TE gap above band 2 of a rectangular photonic crystal of round holes, with plane group p2mg

Light in the plane of an infinite crystal obeys −∇·(∇H/ε) = (2πν)² H, for the field perpendicular to the plane, where ν is 1 over the vacuum wavelength. The cell is spanned by perpendicular vectors of lengths 1 and 1.5. With centres in fractional coordinates, ε = 1 in discs of radius 0.32 centred at (1/4, 0.8) and (3/4, 0.2); and ε = 12 elsewhere. Bound max ν₂(k) and min ν₃(k) over the Brillouin zone.

Bounds, including that on |k|, are rounded outwards (lower ones down, upper ones up). So are the percentages that bound gap/midgap, which come from the printed bounds on ν.

Wave vectors are listed in the reciprocal basis, so exp(2πi G·r) is periodic for integers G = (h, j), and |G|² = h² + (4/9)j². The discs fill f = 2×π×0.32²/1.5 ≈ 0.4289 of the cell. So 1/ε has mean 0.4765 and Fourier coefficients (11/12) × f F S, where F = 2J₁(x)/x at x = 2π|G| × radius, and S is the mean of exp(−2πi G·r) over the centres. These are the first few, with each entry calculated from unrounded values:

G | G² | x | F | S | coefficient
(0, 1) | 4/9 | 1.34 | 0.792 | 0.309 | 0.0962
(1, 0) | 1 | 2.01 | 0.573 | 0 | 0
(1, 1) | 13/9 | 2.42 | 0.428 | 0.951 | 0.1599
(0, 2) | 16/9 | 2.68 | 0.334 | −0.809 | −0.1062
(1, 2) | 25/9 | 3.35 | 0.119 | 0.588 | 0.0275
(2, 0) | 4 | 4.02 | −0.037 | −1 | 0.0145
(0, 3) | 4 | 4.02 | −0.037 | −0.809 | 0.0117

Write [g] for a function's matrix in the kept plane waves. Ritz's method, with [1/ε], gives upper bounds. By Cauchy–Schwarz, multiplication by a positive g is at least the operator that is [1/g]⁻¹ on those waves and 0 on the rest. Apply that to g = 1/ε − 1/c, with a constant c > 12. The omitted waves then decouple and see ε = c. So replacing [1/ε] by 1/c + [1/g]⁻¹ gives lower bounds, so long as each omitted wave has |k + G|² ≥ cν².

For example, at k = (0, 1/2) keep the two waves with |k + G|² = 1/9, the next having 1. The better standing wave puts 0.4289 − 0.1049 of its squared gradient in the discs, so its Ritz value is ν² ≈ (1/9)×(0.3240/1 + 0.6760/12), and ν₁ ≤ 0.206. For ν = 0.112, c ≈ 79.72, and the replacement's smaller eigenvalue is 1/c + 1/(0.3240×1.0127 + 0.6760×14.126) ≈ 0.1138, at least ν²/|k|² ≈ 0.1129. So ν₁ ≥ 0.112 there.

Symmetry and time reversal leave 1/4 of the zone, a quadrilateral with corners Γ = (0, 0), Y = (0, 1/2), X = (1/2, 0) and S = (1/2, 1/2). There |k| ≤ 0.601, so c = (least omitted |G| − 0.601)²/0.39², rounded down, serves up to ν = 0.39. The usual inverse rule, [ε]⁻¹, is the limit c → ∞, which has no such guarantee. Where a coarse search puts the edges:

waves | next G² | c | ν₂ at (1/4, 0) | ν₃ at S | ν₃ by the inverse rule | time
19 | 40/9 | 14.9 | [0.228, 0.339] | [0.251, 0.421] | 0.303 | 5 ms
61 | 13 | 59.3 | [0.248, 0.295] | [0.302, 0.350] | 0.306 | 9 ms
199 | 388/9 | 233 | [0.250, 0.265] | [0.306, 0.329] | 0.307 | 53 ms
599 | 128 | 754 | [0.2511, 0.2592] | [0.307, 0.321] | 0.308 | 0.6 s

With 599 waves, the symmetry points and corners have:

k | vacuum ν² | ν₂ | ν₃
Γ | 0, 4/9 (×2) | [0.243, 0.253] | [0.331, 0.344]
Y | 1/9 (×2), 1 (×2) | [0.159, 0.168] | [0.363, 0.374]
X | 1/4 (×2), 25/36 (×4) | [0.201, 0.209] | [0.327, 0.340]
S | 13/36 (×4) | [0.208, 0.216] | [0.307, 0.321]

The quadratic form is convex in k. So on a triangle, the top Ritz value in the centre's two lowest states is greatest at a corner, and bounds ν₂ from above. Five triangles give ν₂ ≤ 0.297:

corners | its ν there
Γ, Y, (1/4, 1/4) | 0.297, 0.201, 0.254
Γ, (1/4, 0), (1/4, 1/4) | 0.286, 0.276, 0.260
(1/4, 0), X, (1/4, 1/4) | 0.278, 0.274, 0.275
(1/4, 1/4), Y, S | 0.242, 0.223, 0.296
(1/4, 1/4), X, S | 0.282, 0.273, 0.265

For ν₃, take the lower-bound form, replace it by its tangent in k at the centre, and add a large penalty, of rank two, on its own two lowest states there. The least eigenvalue is then at most ν₃², and concave in k, so it's least at a corner. Five triangles give ν₃ ≥ 0.262:

corners | its ν there
Γ, Y, (1/4, 1/4) | 0.296, 0.356, 0.317
Γ, X, (1/4, 1/4) | 0.302, 0.262, 0.325
(1/4, 1/4), Y, (1/4, 1/2) | 0.321, 0.358, 0.327
(1/4, 1/4), (1/4, 1/2), S | 0.323, 0.326, 0.276
(1/4, 1/4), X, S | 0.303, 0.303, 0.278

Now bisect the worst cell repeatedly, each half keeping its parent's bound if that is better.

triangles | max ν₂ ≤ | min ν₃ ≥ | gap/midgap ≥ | time
2 + 2 | 0.392 | 0.169 | not proved | 0.6 s
5 + 5 | 0.297 | 0.262 | not proved | 2.0 s
20 + 20 | 0.270 | 0.303 | 11.5% | 8.6 s
80 + 80 | 0.260 | 0.305 | 15.9% | 35 s

So 0.260 < ν < 0.305 has no TE mode. Conversely ν₂ ≥ 0.2511 at (1/4, 0) and ν₃ ≤ 0.321 at S, which encloses both edges and limits the ratio to 24.5%. Before rounding, the cutoff's uncertainty in those two levels makes up 88% of the enclosures' combined width. Those two Ritz states hold 89% and 76% of their electric energy where ε = 12.

TM modes fill this gap: band 4 runs from below 0.244 at S to above 0.338 at Γ.

With 293 waves and other sizes:

radius | max ν₂ | min ν₃
0.275 | [0.230, 0.238] | [0.265, 0.281]
0.305 | [0.242, 0.252] | [0.290, 0.309]
0.335 | [0.261, 0.277] | [0.320, 0.344]
0.365 | [0.288, 0.337] | [0.357, 0.388]

Raising ε anywhere lowers every frequency, so 0.277 < ν < 0.29 stays free of TE modes even if each radius errs independently by up to 0.015.